The saturation field of the spin-½ Heisenberg ladder with unequal legs, and with four-spin exchange

Each cell n ∈ ℤ has spins aₙ and bₙ of length ½ (ħ = 1), and

H = H₀ − h Sᶻ_total, with H₀ = Σₙ [aₙ·aₙ₊₁ + 0.25 bₙ·bₙ₊₁ + 2 aₙ·bₙ − 4 (aₙ·aₙ₊₁)(bₙ·bₙ₊₁)].

Bracket h_sat, the least h at which the polarized state is a ground state.

Bounds and percentage ranges are rounded outwards (lower ends down, upper ends up). Excesses come from the printed numbers.

The polarized state has ⟨H₀⟩ = 1/4 + 0.25 × 1/4 + 2 × 1/4 − 4 × 1/16 = 0.5625 per cell. A magnon (one spin lowered by a step) of momentum k costs an eigenvalue of h + T, where the Hermitian matrix T has

T_aa = −1, T_bb = −0.25 − 0.75 cos k, T_ab = 1.

With u = cos k, det(h + T) = h² − 0.75uh − 1.25h + 0.75u − 0.75. This is h(h − 2) at k = 0 and (h + 1)(h − 1.5) at k = π. Over all k, the largest root in h occurs at k = 0. Below it a magnon lowers the energy, so h_sat ≥ h₁ = 2, where det(h + T) = −0.75(u − 1).

N magnons that change H₀ by E prove h_sat ≥ −E/N. On Bloch sums of the magnon pairs a₁b₁, a₁a₂, a₁b₂ and b₁a₂ with momentum 0, H₀ changes by [[−3.25, 0, 1.625, 1.625], [0, −2, 1, 1], [1.625, 1, −2.25, −1], [1.625, 1, −1, −2.25]], with lowest level at most −5.8244, so h_sat ≥ 2.9122, above h₁. Each row below limits the span from the first magnon to the last, in sites ordered a₁, b₁, a₂, …, which cramps the larger N.

N | greatest span | states | momentum | mean span | h_sat ≥ | above h₁?
2 | 48 | 96 | 0 | 1.7 | 3.0393 | yes
3 | 24 | 552 | 0 | 4.5 | 2.8532 | yes
4 | 16 | 1120 | 0 | 8.2 | 3.0116 | yes
5 | 12 | 990 | 0 | 8.3 | 2.9761 | yes
6 | 12 | 1584 | 0 | 10.0 | 2.9867 | yes

The two magnons favour a₁b₁ (35%), a₁b₂ (26%) and b₁a₂ (26%), with the rest spread over other configurations. A matrix-product state of bond dimension 16 has ⟨H₀⟩ ≤ −2.62071 and ⟨Sᶻ⟩ ≥ −0.00001 per cell, which gives h_sat ≥ (0.5625 + 2.62071)/(1 + 0.00001) ≥ 3.1831.

From above, H is the sum of the translates of

K = a₁·a₂ + (1/4) b₁·b₂ + a₁·b₁ + a₂·b₂ − 4 (a₁·a₂)(b₁·b₂) − h[(1/2) (aᶻ₁ + aᶻ₂ + bᶻ₁ + bᶻ₂)],

whose polarized state lies below all its states with 1, 2, 3 and 4 magnons beyond h ≈ 2.000, 4.045, 0.667 and 0.000, so h_sat ≤ 4.045. Longer runs of sites, and added terms that cancel between translates, give these upper bounds:

best cluster tried of each length | equal shares | best terms added | excess over 3.1831 | time
a₁…b₂ | 4.045 | 4.045 | 27% | 0.04 s
a₁…a₃ | 4.534 | 3.322 | 4.4% | 0.06 s
a₁…b₃ | 3.653 | 3.211 | 0.88% | 0.09 s
a₁…a₄ | 3.930 | 3.202 | 0.59% | 0.1 s
a₁…b₄ | 3.496 | 3.202 | 0.59% | 0.3 s
a₁…a₅ | 3.697 | 3.1854 | 0.072% | 3 s

So 3.1831 ≤ h_sat ≤ 3.1854, which exceeds h₁ by 59.1 to 59.3%. The lower bound comes from the matrix-product state, and the upper from the row a₁…a₅, by separate certificates that are not printed.

With coupling g on (aₙ·aₙ₊₁)(bₙ·bₙ₊₁), and 2, 3 and 4 magnons kept within spans of only 32, 16 and 10 sites, which can understate or hide their binding:

g | h₁ | reached at | from 2 to 4 magnons | best upper bound on a₁…b₄
−1 | 3 | k = π | not needed | 3.0001
−2 | 2.5 | k = π | 2.6886 (N = 2) | 2.7805
−6 | 2 | k = 0 | 3.5849 (N = 2) | 3.6540
−8 | 2 | k = 0 | 4.2013 (N = 2) | 4.2517
−12 | 2 | k = 0 | 5.5142 (N = 2) | 5.5906